Moment hierarchy for the spin-1/2 Heisenberg model on the pendant-spin CdSO₄ net, J = (1, 1, 1)

Spins 1/2 sit on the infinite CdSO₄ net with one extra site hanging from every site. Its 3D cell has four sites (A1, A2, B1, B2), and A1(1,0,0) is A1 shifted by (1,0,0) cells. Each cell's six bonds form three symmetry classes:
class 1, J₁ = 1: A1–A1(1,0,0), A2–A2(0,1,0) (making chains)
class 2, J₂ = 1: A1–A2, A1–A2(0,0,1) (making chains)
class 3, J₃ = 1: A1–B2, A2–B1 (to the pendant sites, making dimers)
H = Σ J Sᵢ·Sⱼ counts each bond once, with ħ = 1. Bound the ground-state energy per site, e.

Bounds and proved ranges are rounded outwards (lower ends down, upper ends up), and a tiny safety margin can shift even round values. Gaps and percentages come from the printed numbers.

Let c₁, c₂, c₃ be the means of ⟨S·S⟩ over each class. Then e = 0.5 c₁ + 0.5 c₂ + 0.5 c₃. Squares give a first bound. Their four-spin terms cancel by S×S = iS, and an unbonded pair is given its extreme S·S.
Let S be A1's spin, and L₁ the sum over A1(1,0,0), A1(−1,0,0), L₂ the sum over A2, A2(0,0,1) and L₃ the spin of B2. For U = −2.04 S − 0.21 L₁ − 0.21 L₂ − 0.5 L₃ + iS×(0.42 L₁ + 0.42 L₂ + L₃) and V = 1.02 + S·(0.42 L₁ + 0.42 L₂ + L₃),
  0 ≤ U†·U + V² = 4.1616 + 3.0744 S·L₁ + 3.0744 S·L₂ + 6.16 S·L₃ + 0.1764 L₁² + 0.3528 L₁·L₂ + 0.84 L₁·L₃ + 0.1764 L₂² + 0.84 L₂·L₃ + L₃².
On average S·L₁ = 2c₁, S·L₂ = 2c₂, S·L₃ = c₃, L₁² ≤ 2, L₁·L₂ ≤ 1, L₁·L₃ ≤ 0.5, L₂² ≤ 2, L₂·L₃ ≤ 0.5 and L₃² = 0.75, so 6.1488 c₁ + 6.1488 c₂ + 6.16 c₃ ≥ −6.81.
Multiplying by 0.08132 gives e ≥ −0.55379 + R, with the remainder R = −0.00003 c₁ − 0.00003 c₂ − 0.00094 c₃ (rounded away from zero). Since c₁ ≤ 1/4, c₂ ≤ 1/4 and c₃ ≤ 1/4, R ≥ −0.00025. So e ≥ −0.5541.

Any state bounds e from above. These repeat a unit along the given cell vectors, perhaps with commuting or disjoint gates on top, so that interval arithmetic can evaluate them on the infinite lattice.
optimized unit | repeated by | e ≤
eight unentangled spins | (1,1,0) (1,−1,0) (0,0,1) | −0.375 + 10⁻⁶
eight spins with 12 commuting gates exp(−iθSᶻSᶻ), one a bond, in local axes | (1,1,0) (1,−1,0) (0,0,1) | −0.4837
one 16-site cluster | (2,0,0) (0,2,0) (0,0,1) | −0.4665
one 16-site cluster joined by two 4-site gates | (2,0,0) (1,1,1) (0,2,0) | −0.4850

The matrix ⟨P†Q⟩ over any list of operators is positive semidefinite in every state. A ground state averaged over symmetries keeps its energy, so entries can be equated under translations and 16 point operations, and many vanish or coincide by spin symmetries and time reversal. Optimizing over the remaining entries, or moments, is a semidefinite program, whose dual certificate is verified in interval arithmetic. Lists are centred on A1 and B1, with 1 included, and reach is the sum of an operator's sites' distances from the centre, in bonds. For example, with A1, A1(1,0,0), A2 as sites 0 to 2, the matrix's real part, summed over components, includes
P \ Q | S₀ | S₁ | S₂ | iS₀×S₁ | iS₀×S₂
S₀ | 3/4 | c₁ | c₂ | −c₁ | −c₂
S₁ | c₁ | 3/4 | ⟨S₁·S₂⟩ | c₁ | 0
S₂ | c₂ | ⟨S₁·S₂⟩ | 3/4 | 0 | c₂
iS₀×S₁ | −c₁ | c₁ | 0 | 3/8 − (1/2)c₁ | (1/2)⟨S₁·S₂⟩
iS₀×S₂ | −c₂ | 0 | c₂ | (1/2)⟨S₁·S₂⟩ | 3/8 − (1/2)c₂

rung | operators added (how many at each centre) | moments | e ≥ | relative gap to −0.4850 | uncertified c₁, c₂, c₃ | seconds
1 | Sᵢ to reach 1 (6+2) | 8 | −1.1251 | 132% | −0.750, −0.750, −0.750 | <0.1
2 | Sᵢ to reach 3 (64+22) | 127 | −1.1251 | 132% | −0.750, −0.750, −0.750 | <0.1
3 | Sᵢ·Sⱼ on bonds to reach 3 (21+5) | 166 | −0.7389 | 52% | −0.459, −0.459, −0.559 | 0.1
4 | Sᵢ×Sⱼ on bonds to reach 5 (69+21) | 502 | −0.5217 | 7.6% | −0.295, −0.295, −0.454 | 0.5
5 | rank-2 SᵢSⱼ on bonds to reach 3 (21+5) | 502 | −0.5217 | 7.6% | −0.295, −0.295, −0.454 | 0.6
6 | products of spins two steps apart to reach 2 (78+12) | 1101 | −0.5109 | 5.3% | −0.273, −0.273, −0.476 | 2
7 | three-spin products to reach 2 (40+0) | 1246 | −0.5092 | 5.0% | −0.271, −0.271, −0.476 | 3
8 | Sᵢ to reach 4 (152+64); Sᵢ·Sⱼ on bonds to reach 7 (183+69); Sᵢ×Sⱼ on bonds to reach 7 (183+69); rank-2 SᵢSⱼ on bonds to reach 7 (183+69); three-spin products to reach 3 (104+16) | 4263 | −0.5057 | 4.3% | −0.269, −0.269, −0.474 | 47
Rank 2 is the symmetric traceless part of the tensor product, and pairs two steps apart get all three products. Three-spin products live on connected triples, as Sᵢ(Sⱼ·Sₖ) and Sᵢ·(Sⱼ×Sₖ). The levels of a two-arm star require c₂ + c₃ ≥ −1, but rungs 1, 2 and 3 have −1.500, −1.500 and −1.018. Rung 4 has −0.749.

Starting from rung 7's −0.5092, each group of operators is either dropped or extended by one shell, and the extensions' gains were used to choose rung 8:
operators | e ≥ if dropped | next reach (how many) | moments | e ≥ if extended
Sᵢ | −0.5223 | 4 (152+64) | 1899 | −0.5073
Sᵢ·Sⱼ on bonds | −0.5092 | 5 (69+21) | 1534 | −0.5092
Sᵢ×Sⱼ on bonds | −0.5205 | 7 (183+69) | 2332 | −0.5073
rank-2 SᵢSⱼ on bonds | −0.5092 | 5 (69+21) | 1534 | −0.5092
products of spins two steps apart | −0.5127 | not run | – | –
three-spin products | −0.5109 | 3 (104+16) | 1504 | −0.5083
Dropping Sᵢ costs most, 0.0131 or 54% of that rung's gap. Adding Sᵢ·Sⱼ on bonds gained 0.3862 at first, but none of that is lost by dropping them now.

Rung 8 raises the −0.5541 worked out above to −0.5057, with a separate certificate that isn't printed. So −0.5057 ≤ e ≤ −0.4850, which is 0.1100 to 0.1307 below the unentangled state's −0.375. Quantum Monte Carlo on 1024 sites at temperature 1/40 gives an uncertified −0.4949 ± 0.0001, 52% of the way from the lower bound to the upper. Minimizing and maximizing a mean under rung 7 and e ≤ −0.4850 bounds it too.
symmetry-averaged mean | rung 8, uncertified | best trial state | proved range
c₁ | −0.269 | −0.239 | −0.376 to −0.131
c₂ | −0.269 | −0.268 | −0.375 to −0.131
c₃ | −0.474 | −0.463 | −0.630 to −0.315
S·S on A1–A2(1,0,0) (2 steps) | 0.160 | not run | 0.032 to 0.230
S·S on A1–B1 (2 steps) | 0.206 | not run | 0.082 to 0.246
S·S on A1–A1(0,1,0) (3 steps) | −0.151 | not run | −0.307 to 0.092
S·S on A1–A2(1,1,0) (3 steps) | −0.147 | not run | not run
S·S on A1–A1(1,1,0) (4 steps) | 0.149 | not run | not run

At other values of J₂, rung 7 and a state with commuting gates, its repeating unit and angles chosen afresh for each row, give these bounds, beside the rung's uncertified means:
J₂ | e ≥ | e ≤ | relative gap | c₁ | c₂ | c₃ | S·S on A1–A2(1,0,0)
0.25 | −0.4373 | −0.4055 | 7.8% | −0.25 | −0.09 | −0.60 | 0.06
0.5 | −0.4533 | −0.4265 | 6.3% | −0.27 | −0.17 | −0.55 | 0.11
0.75 | −0.4780 | −0.4528 | 5.6% | −0.28 | −0.23 | −0.51 | 0.15
1.25 | −0.5453 | −0.5184 | 5.2% | −0.26 | −0.31 | −0.45 | 0.17
1.5 | −0.5852 | −0.5561 | 5.2% | −0.25 | −0.33 | −0.42 | 0.18
2 | −0.6728 | −0.6381 | 5.4% | −0.23 | −0.37 | −0.38 | 0.17